Delsarte–Yudin bounds for 21 particles on the sphere S⁴ with the soft-core repulsion 1/(1 + (r/1.2)³)

N = 21 classical particles lie on the unit sphere in ℝ⁵, and r is the chord between two. The energy E sums 1/(1 + (r/1.2)³) over all 210 pairs, and E₀ is its minimum. Particles may coincide.

Bounds, including those on the energy's second difference in N, are rounded outwards (lower ones down, upper ones up). Gaps and the slack on the trial come from the printed bounds.

Write 1/(1 + (r/1.2)³) as f(t), with t = x·y = 1 − r²/2. The zonal polynomials of S⁴ are P₁ = t, P₂ = (5t² − 1)/4, P₃ = (7t³ − 3t)/4, P₄ = (21t⁴ − 14t² + 1)/8, P₅ = (33t⁵ − 30t³ + 5t)/8, … By the addition theorem, each structure factor S_k = 1 + (2/21) Σ_pairs P_k(t) is a sum of squares. For h = Σ c_k P_k,
E = 220.5 c₀ − 10.5 h(1) + Σ_pairs (f − h) + 10.5 Σ_(k≥1) c_k S_k,
so E₀ ≥ 220.5 c₀ − 10.5 h(1) if h ≤ f and c₁, c₂, … ≥ 0. Numerically f = 0.429 + 0.398 P₁ + 0.195 P₂ + 0.0466 P₃ − 0.0131 P₄ − 0.0226 P₅ − 0.0158 P₆ + … The negative P₄ term rules out h = f.

Linear programs find h, and interval arithmetic proves h ≤ f. The dual optimum (uncertified) gives a particle w partners at each contact point t, and its first negative S_k shows the least degree worth trying next.
degree | t (w) with w ≥ 0.01 | f(t) | lower bound | next S_k ≤ −0.002 (k ≤ 20) | seconds
1 | −0.05 (20) | 0.362 | 76.05 | S₂ = −3.9 | 0.06
2 | −1 (3), 0.116 (17) | 0.178, 0.424 | 81.27 | S₃ = −3.4 | 0.06
3 | −1 (2.1), 0 (16.8), 1 (1.1) | 0.178, 0.379, 1 | 82.365 | – | 0.06

The best of 300 descents puts the particles on 11 sites, to within r = 0.02: 10 sites holding 2 and 1 site holding 1. Pairs of sites lie at t = −0.994 (×5), −0.448 (×5), −0.100 (×10), 0.001 (×10), 0.054 (×20), 0.347 (×5). Its S_k start 1.0×10⁻⁵, 6.2×10⁻⁶, 0.059, 5.4, 0.26, 2.8. Its verified energy gives 82.365 ≤ E₀ ≤ 82.493. Random positions average 89.990, so the correlation energy (the amount that the upper bound saves) is 7.497. Relative to the correlation energy, the gap is 86% at degree 1, 16% at 2 and 1.7% at 3.

A short certificate is exactly
h = 0.421149 + 0.37801 P₁ + 0.16766 P₂ + 0.03318 P₃,
with h ≤ f proved on 26 subintervals. It has h(1) = 0.999999 against f(1) = 1, so E₀ ≥ 82.363. Its slack on the trial is 0.130. From unrounded values, S₃ supplies 16.0% of that. The table shares out the rest, assigning the trial's pairs to the nearest local minimum of f − h.
t | P₁, P₂, P₃ | f | h | pairs | share of slack
−1 | −1, 1, −1 | 0.177632 | 0.177619 | 20 | 0.3%
−3×10⁻⁵ | −3×10⁻⁵, −0.25, 2×10⁻⁵ | 0.379234 | 0.379223 | 180 | 83.7%
1 | 1, 1, 1 | 1.000000 | 0.999999 | 10 | under 0.1%

The same h gives E₀ ≥ 0.2105745N² − 0.4999995N for every N.
N | lower | trial's sites × occupancy | upper
19 | 66.517 | 9×2 + 1×1 | 66.646
20 | 74.22981 | 10×2 | 74.23176
21 | 82.363 | 10×2 + 1×1 | 82.493
22 | 90.918 | 10×2 + 2×1 | 91.142
23 | 99.893 | 11×2 + 1×1 | 100.194
With the best bounds for 21, this puts E₀(22) − 2E₀(21) + E₀(20) between 0.16 and 0.65.

Must particles come close? If all pairs have r ≥ r₀, h ≤ f is only needed there, and degree 20 gives E ≥ 82.378 for r₀ = 0.05, E ≥ 82.413 for r₀ = 0.1 and E ≥ 82.531 for r₀ = 0.2. The last exceeds the upper bound, so every ground state has a pair with r < 0.2.